7 to 32 fermions held together by a Yukawa potential

N identical fermions move in the three-dimensional continuum at zero total momentum, with H = Σpᵢ²/2m + Σv(rᵢⱼ) over all pairs and v(r) = −exp(−0.2r)/r. Units are ħ = m = 1. They have four spin states. Bound the bottom E of the spectrum when these hold 2 + 2 + 2 + 1, 5 + 4 + 4 + 4, 7 + 4 + 3 + 3 or 19 + 10 + 2 + 1 particles.

Bounds are rounded outwards (lower ones down, upper ones up), with each boson energy in the summary rounded up. Gaps come from the printed numbers.

Pairs. At zero total momentum H is the sum over pairs of ap² + v with a = 2/N (Hall–Post), so an even pair is above that operator's lowest even level, and an odd pair above its lowest odd one (0 if there is none). Even pairs outnumber odd ones by at most Σ(column − row) over the Young diagram whose columns are the spin populations.
Stars. H is also half the sum, over each choice of a central particle, of the others moving independently around it in ap² + v with a = 1/(N − 1) (Lévy-Leblond). They must fill its levels by Pauli's rule. Let Fₙ be the sum of the lowest n states; labels such as 1p count the levels within a partial wave. A spin state with n particles then contributes [(N − n)Fₙ + nFₙ₋₁]/2.
Upper bounds come from determinants of oscillator orbitals, the lowest being exp(−r²/2s), filled in the order x, y, z, xx, xy, xz, yy, …. With Q quanta, their internal kinetic energy is (Q + (3/2)(N − 1))/2s, and their potential energy is a sum of Talmi integrals Iₖ, the means of v in the densities r²ᵏ exp(−r²/2s). As v is concave in r², any tangent α + λr² lies above it, and that solvable problem bounds E from the same side (envelope theory).

N = 2 + 2 + 2 + 1. At a = 2/7 the even and odd levels are at least −0.6911 and −0.0673. The diagram gives 6, so on average at least 7.5 of the 21 pairs are odd, and E ≥ 13.5 × (−0.6911) + 7.5 × (−0.0673) ≥ −9.84. At a = 1/6 the lowest states are at or above −1.3096 (1s) and −0.2101 (2s), so E ≥ 7.5 F₂ + 6 F₁ = 7.5 × (−1.5197) + 6 × (−1.3096) ≥ −19.26. The determinant has Q = 3 and ⟨H⟩ = 6/s + (51/4)I₀ + 6I₁ + (9/4)I₂. At s = 0.749, I₀, I₁, … ≈ −0.74681, −0.44696, −0.32970, so ⟨H⟩ ≈ 8.011 − 12.945 and E ≤ −4.93. The tangent at r = 2.52 has α ≈ −0.4200 and λ ≈ 0.02839, so E ≤ 21α + 12√(14λ) ≤ −1.25.

N = 5 + 4 + 4 + 4. At a = 2/17 the even and odd levels are at least −1.932 and −0.353. The diagram gives −4, so at least 70 of the 136 pairs are odd, and E ≥ 66 × (−1.932) + 70 × (−0.353) ≥ −152.3. At a = 1/16 the lowest states are at or above −3.804 (1s), −0.815 (2s) and −0.812 (1p ×3), so E ≥ 6 F₅ + 22 F₄ + 6 F₃ = 6 × (−7.055) + 22 × (−6.243) + 6 × (−5.431) ≥ −212.3. The determinant has Q = 14 and ⟨H⟩ = 19/s + (801/16)I₀ + (951/16)I₁ + (319/16)I₂ + (105/16)I₃. At s = 0.218, I₀, I₁, … ≈ −1.523, −0.9578, −0.7333, −0.6060, so ⟨H⟩ ≈ 87.2 − 151.8 and E ≤ −64.6. The tangent at r = 1.37 has α ≈ −0.9085 and λ ≈ 0.1884, so E ≤ 136α + 38√(34λ) ≤ −27.3.

N = 7 + 4 + 3 + 3. At a = 2/17 the even and odd levels are at least −1.932 and −0.353. The diagram gives −14, so at least 75 of the 136 pairs are odd, and E ≥ 61 × (−1.932) + 75 × (−0.353) ≥ −144.4. At a = 1/16 the lowest states are at or above −3.804 (1s), −0.815 (2s), −0.812 (1p ×3), −0.275 (3s) and −0.273 (2p ×3), so E ≥ 5 F₇ + 3.5 F₆ + 6.5 F₄ + 16 F₃ + 3 F₂ = 5 × (−7.603) + 3.5 × (−7.330) + 6.5 × (−6.243) + 16 × (−5.431) + 3 × (−4.619) ≥ −205.1. The determinant has Q = 16 and ⟨H⟩ = 20/s + (731/16)I₀ + (985/16)I₁ + (189/16)I₂ + (271/16)I₃. At s = 0.255, I₀, I₁, … ≈ −1.395, −0.8733, −0.6663, −0.5490, so ⟨H⟩ ≈ 78.43 − 134.67 and E ≤ −56.2. The tangent at r = 1.53 has α ≈ −0.7956 and λ ≈ 0.1343, so E ≤ 136α + 40√(34λ) ≤ −22.7.

N = 19 + 10 + 2 + 1. At a = 1/16 the even and odd levels are at least −3.804 and −0.812. The diagram gives −200, so at least 348 of the 496 pairs are odd, and E ≥ 148 × (−3.804) + 348 × (−0.812) ≥ −846. At a = 1/31 the lowest states are at or above −7.552 (1s), −1.746 (2s), −1.744 (1p ×3), −0.678 (3s), −0.677 (2p ×3), −0.675 (1d ×5), −0.313 (4s), −0.312 (3p ×3) and −0.310 (2d ×5), so E ≥ 6.5 F₁₉ + 9.5 F₁₈ + 11 F₁₀ + 5 F₉ + 15 F₂ + 16.5 F₁ = 6.5 × (−22.173) + 9.5 × (−21.863) + 11 × (−17.914) + 5 × (−17.239) + 15 × (−9.298) + 16.5 × (−7.552) ≥ −900. The determinant has Q = 58 and ⟨H⟩ = 52.25/s + (2537/32)I₀ + (1041/4)I₁ − (1985/16)I₂ + (2541/8)I₃ − (4751/32)I₄ + (891/8)I₅. At s = 0.181, I₀, I₁, … ≈ −1.6883, −1.0672, −0.82036, −0.68014, −0.58720, −0.52000, so ⟨H⟩ ≈ 288.7 − 496.6 and E ≤ −207. The tangent at r = 1.47 has α ≈ −0.8350 and λ ≈ 0.1518, so E ≤ 496α + 104.5√(64λ) ≤ −88.

Summary. The first bound puts every pair in the even level. The gap is between the best lower bound and the upper one, relative to the size of the lower bound.
N | no Pauli rule | parity | stars | upper bound | gap
2 + 2 + 2 + 1 | −14.52 | −9.84 | −19.26 | −4.93 | 50% (parity)
5 + 4 + 4 + 4 | −262.8 | −152.3 | −212.3 | −64.6 | 58% (parity)
7 + 4 + 3 + 3 | −262.8 | −144.4 | −205.1 | −56.2 | 61% (parity)
19 + 10 + 2 + 1 | −1887 | −846 | −900 | −207 | 76% (parity)
Subtracting the energy of a Gaussian state of as many bosons proves that antisymmetry costs at least −9.84 + 11.73 = 1.89 for N = 7, −152.3 + 219.0 = 66.7 for N = 5 + 4 + 4 + 4, −144.4 + 219.0 = 74.6 for N = 7 + 4 + 3 + 3 and −846 + 1586 = 740 for N = 32.